A donor with three different masses

The masses along x, y and z are 1, 1.25 and 5/3. In effective atomic units H = ½p_x² + 0.4p_y² + 0.3p_z² − 1/r. Enclose E, the second level with odd parity under x → −x, even parity under y → −y and even parity under z → −z, in the 3D continuum.

Bounds are rounded outwards (lower ones down, upper ones up). Gaps and percentages come from the printed numbers.

Lowering every inverse mass to 0.6 leaves a Coulomb level with n = 3, so E ≥ −1/(2·0.6·3²) ≥ −0.09260.

To prove E ≥ ε, show that H − ε has at most one negative eigenvalue. For a share t of the kinetic energy, write H − ε = [t(p² + λ²)/2 − 1/r] + W. The bracket is diagonal in the Sturmians, which are Coulomb functions with the common exponent λ and ⟨1/r⟩ = 1. Its entries are tλn − 1, with n = radial nodes + ℓ + 1, so only the first few are negative. W is a sum of squares ‖Xψ‖². Projecting each Xψ on a few Sturmians can only lower it, and leaves a finite matrix (Bazley–Fox).

Take t = 0.6, λ = 0.47 and ε = −0.06628, so that W = 0.2p_x² + 0.1p_y² + 0.00001. Drop the last term, which is positive. Let c₁ to c₈ be ψ's coefficients on (nℓ, abs(m)) = (2p, 1), (3p, 1), (4p, 1), (4f, 3), (4f, 1), (5p, 1), (5f, 3), (5f, 1). The bracket is nonnegative on all others, and on these it gives
  −0.436c₁² − 0.154c₂² + 0.128c₃² + 0.128c₄² + 0.128c₅² + 0.41c₆² + 0.41c₇² + 0.41c₈².
Projected on n ≤ 4, the term in p_x² adds
  0.11041(c₁ + (33/74)c₂ − (8√10/185)c₃ − (18/37)c₄ + 0.37683c₅ − (6√5/185)c₆ − (9√2/74)c₇ + (9√30/370)c₈)²
  + 0.12576(c₂ + (7√10/55)c₃ + (1/33)c₄ − (√15/165)c₅ − (4√5/55)c₆ − (3√2/11)c₇ + (3√30/55)c₈)²
  + 0.10767(c₃ + (√10/42)c₄ − (√6/42)c₅ + (√2/2)c₆ + (2√5/21)c₇ − (2√3/21)c₈)²
  + 0.053714(c₄ + (√2/4)c₇)²
  + 0.053714(c₅ + (√2/4)c₈)²
  + 0.047000(c₆)²
  + 0.047000(c₇)²
  + 0.047000(c₈)².
The term in p_y² adds
  0.017905(c₁ + (3/8)c₂ − (√10/10)c₃ + (3/2)c₄ + (√15/10)c₅ − (3√5/40)c₆ + (3√2/8)c₇ + (√30/40)c₈)²
  + 0.017625(c₂ − (√5/5)c₆ + √2 c₇ + (√30/15)c₈)².
The sum has the diagonal −0.308, 0.0139, 0.260, 0.249, 0.201, 0.519, 0.531, 0.483. Eliminating c₈ down to c₁ gives the pivots 0.483, 0.531, 0.517, 0.199, 0.245, 0.249, −0.0052, 0.190. With only one negative pivot, E ≥ −0.06628.

Now every square is projected on n ≤ N + 1 and ℓ ≤ max ℓ + 1. The upper bound is Rayleigh–Ritz's on n ≤ N, with its own λ, and both are checked in interval arithmetic.
N | max ℓ | functions | λ | t | lower | upper | gap/binding | seconds, given λ
3 | 2 | 2 | 0.5 | 0.53 | −0.0663 | −0.0627 | 0.056 | 0.04
4 | 3 | 5 | 0.45 | 0.59 | −0.0655 | −0.06338 | 0.033 | 0.04
6 | 5 | 14 | 0.5 | 0.51 | −0.06452 | −0.064270 | 0.0039 | 0.04
8 | 7 | 30 | 0.6 | 0.35 | −0.064367 | −0.0643151 | 8.1e-4 | 0.05
11 | 10 | 70 | 0.8 | 0.2 | −0.0643258 | −0.06432138 | 6.9e-5 | 0.06
15 | 11 | 154 | 1 | 0.12 | −0.06432273 | −0.064321728 | 1.6e-5 | 0.09
21 | 13 | 336 | 1 | 0.12 | −0.064321837 | −0.064321754 | 1.3e-6 | 0.3
29 | 16 | 672 | 1.2 | 0.089 | −0.0643217645 | −0.0643217567 | 1.2e-7 | 1
The binding energy obeys 0.0643217567 ≤ −E ≤ 0.0643217645, and relative gaps use its lower end. The earlier lower bounds fall short of the best upper one by 44% (heaviest mass) and 3.0% (the worked projection).

At N = 15 and ε = −0.06432273, W = 0.44p_x² + 0.34p_y² + 0.24p_z² + 0.00432273. Without the term in p_x², the bound is −0.23; without p_y², the bound is −0.099; without p_z², the bound is −0.094.

Keeping only the lowest angular momenta, at N = 15 and the same λ, with t searched afresh:
max ℓ | its weight in ψ at N = 29 (uncertified) | lower | upper
1 | 0.9862 | −0.086 | −0.0631
3 | 0.0135 | −0.064398 | −0.064280
5 | 2.9e-4 | −0.0643239 | −0.06432081
7 | 4.9e-6 | −0.06432275 | −0.06432171
9 | 7.2e-8 | −0.06432273 | −0.06432172

The best Ritz function's moments (uncertified) are ⟨1/r⟩ ≈ 0.129, ⟨x²⟩ ≈ 82.0, ⟨y²⟩ ≈ 26.0, ⟨z²⟩ ≈ 25.6, ⟨p_x²⟩ ≈ 0.0774, ⟨p_y²⟩ ≈ 0.0316 and ⟨p_z²⟩ ≈ 0.0433.

Other levels, bounded the same way:
sector | level | lower | upper | level − E ≥ | ≤
even in x, even in y, even in z | 1 | −0.634746 | −0.634688 | −0.570425 | −0.570366
even in x, even in y, odd in z | 1 | −0.176213 | −0.176195 | −0.111892 | −0.111873
even in x, odd in y, even in z | 1 | −0.157549 | −0.157539 | −0.093228 | −0.093217
odd in x, even in y, even in z | 1 | −0.143744 | −0.143734 | −0.079423 | −0.079412

Varying the mass along z:
mass along z | binding at least | at most
0.5 | 0.050302 | 0.050305
7/6 | 0.059898 | 0.059901
5/3 | 0.064321 | 0.064322
7/3 | 0.068952 | 0.068954